Ground state of 17 particles with the inverse-cube repulsion 1/r³ in a 2D harmonic trap

17 identical classical particles move in 2 dimensions, each with the energy U = ρ²/2 at distance ρ from the centre. Each of the 136 pairs adds v = 1/r³, with r the straight-line distance. Enclose the lowest energy E₀ over all configurations.

Bounds are rounded outwards (lower ones down, upper ones up). Gaps come from the printed bounds.

The tangent in r² at r = 2.2 gives v ≥ 0.23478 − 0.029106r² (rounded outwards). As Σ_pairs r² ≤ 17 Σρ², each particle is left with U − 0.494802ρ² ≥ 0, and E₀ ≥ 31.9. A regular 17-gon at ρ = 2.37 has the distances 0.871, 1.712, 2.495, 3.193, 3.783, 4.243, 4.559, 4.72. Unrounded, they give v = 1.514, 0.1992, 0.06436, 0.03071, 0.01848, 0.01309, 0.01055, 0.009511, with U = 2.80845, so E₀ ≤ 79.4.

The best of 600 numerical descents (2 mirror lines), with its particles grouped by ρ, and with distances and energies from the unrounded positions:
particles | ρ | azimuths φ (°) | nearest r | ΣU | Σv within
1 | 0 | – | 1.213 | 0 | 0
6 | 1.21 to 1.22 | 30 90 150 210 270 330 | 1.21 | 4.4592 | 4.1571
10 | 2.26 to 2.43 | 0 36 71 109 144 180 216 251 289 324 | 1.22 to 1.35 | 27.6588 | 4.0620
Pairs between rows add 3.3112 (1 with 2), 0.7733 (1 with 3), 9.1084 (2 with 3). The total, verified and rounded up, gives E₀ ≤ 53.530.

Let K(x, x′) = Σ_m K_m(ρ, ρ′) cos m(φ − φ′). If each K_m is a positive semidefinite form in a few functions of ρ, then Σ_ij K, with i = j included, is a sum of squares. Subtracting it and sharing the one-body terms among the pairs gives E₀ ≥ 136 min [v − 2K(x, x′) + W(x) + W(x′)] with W = [U − K(x, x)]/16. With functions adapted to the trial configuration above, a semidefinite program picks K at sampled positions, and the minimum is then bounded rigorously on small cells, and far out by the growth of U. Its dual, the relaxed optimum, is a pair distribution that no configuration need have. The table gives its (uncertified) particle count and mean ρ in zones cut midway between the rows above. Gaps are relative to 17a|v′(a)| = 28.1, with a = 1.22 the median nearest distance.
functions for m = 0, 1, … | relaxed optimum | lower bound | gap | seconds
3 2 1 1 | 0.3 at 0.24, 12.67 at 1.32, 4.03 at 2.41 | 41.6 | 42% | 5.9
4 2 2 2 1 1 | 1.95 at 0.44, 4.18 at 1.1, 10.87 at 2.09 | 46.66 | 24% | 6.5
5 4 3 3 2 2 2 1 1 | 0.98 at 0.4, 5.44 at 1.12, 10.58 at 2.25 | 52.32 | 4.3% | 7.1
7 5 5 4 4 4 3 3 2 2 2 1 1 1 | 1.01 at 0.05, 5.8 at 1.21, 10.19 at 2.33 | 53.347 | 0.65% | 13
9 8 7 7 6 6 5 5 4 4 4 3 3 2 2 2 1 1 1 | 1 at 0.01, 5.73 at 1.2, 10.27 at 2.33 | 53.420 | 0.39% | 31

A harmonic costs nothing on a thin ring where its own sum vanishes. On the trial's largest row, the unrounded angles give Σ_ij cos m(φ − φ′) = 0, 0.01, 0, 0.12, 0, 0.25, 0, 0.07, 0, 98.29, 0, 0.3, 0, 1.49 for m = 1 to 14. Of the best kernel's gap of 0.110 (with shares from unrounded values), 22% is the trial's Σ_ij K, led by m = 4 (8%), m = 6 (5%) and m = 0 (5%). Passing from sampled positions to whole cells loses 32%, and the rest is pairs above the minimum.

The number n of particles with ρ < 1.75 is 7 in the trial and 6.73 in the best kernel's relaxed optimum. Once n is fixed, pairs with two, one or no particles there can have separate minima. For n = 7 a new kernel gives 21 × 0.399319 + 70 × 0.394027 + 45 × 0.388344 ≥ 53.443. One more kernel is made for n = 0 to 6 together and one for n = 8 to 17 together (101 s in all), and each n takes the best bound from any kernel, the earlier ones included:
n | E, at least
0 to 4 | 53.888
5 | 53.710
6 | 53.523
7 | 53.443
8 | 53.581
9 | 53.748
10 to 17 | 53.917
Bounds above 53.530 rule out all but n = 6 and 7 for a ground state. In all, 53.443 ≤ E₀ ≤ 53.530, a gap of 0.31% against the tangent's 77%.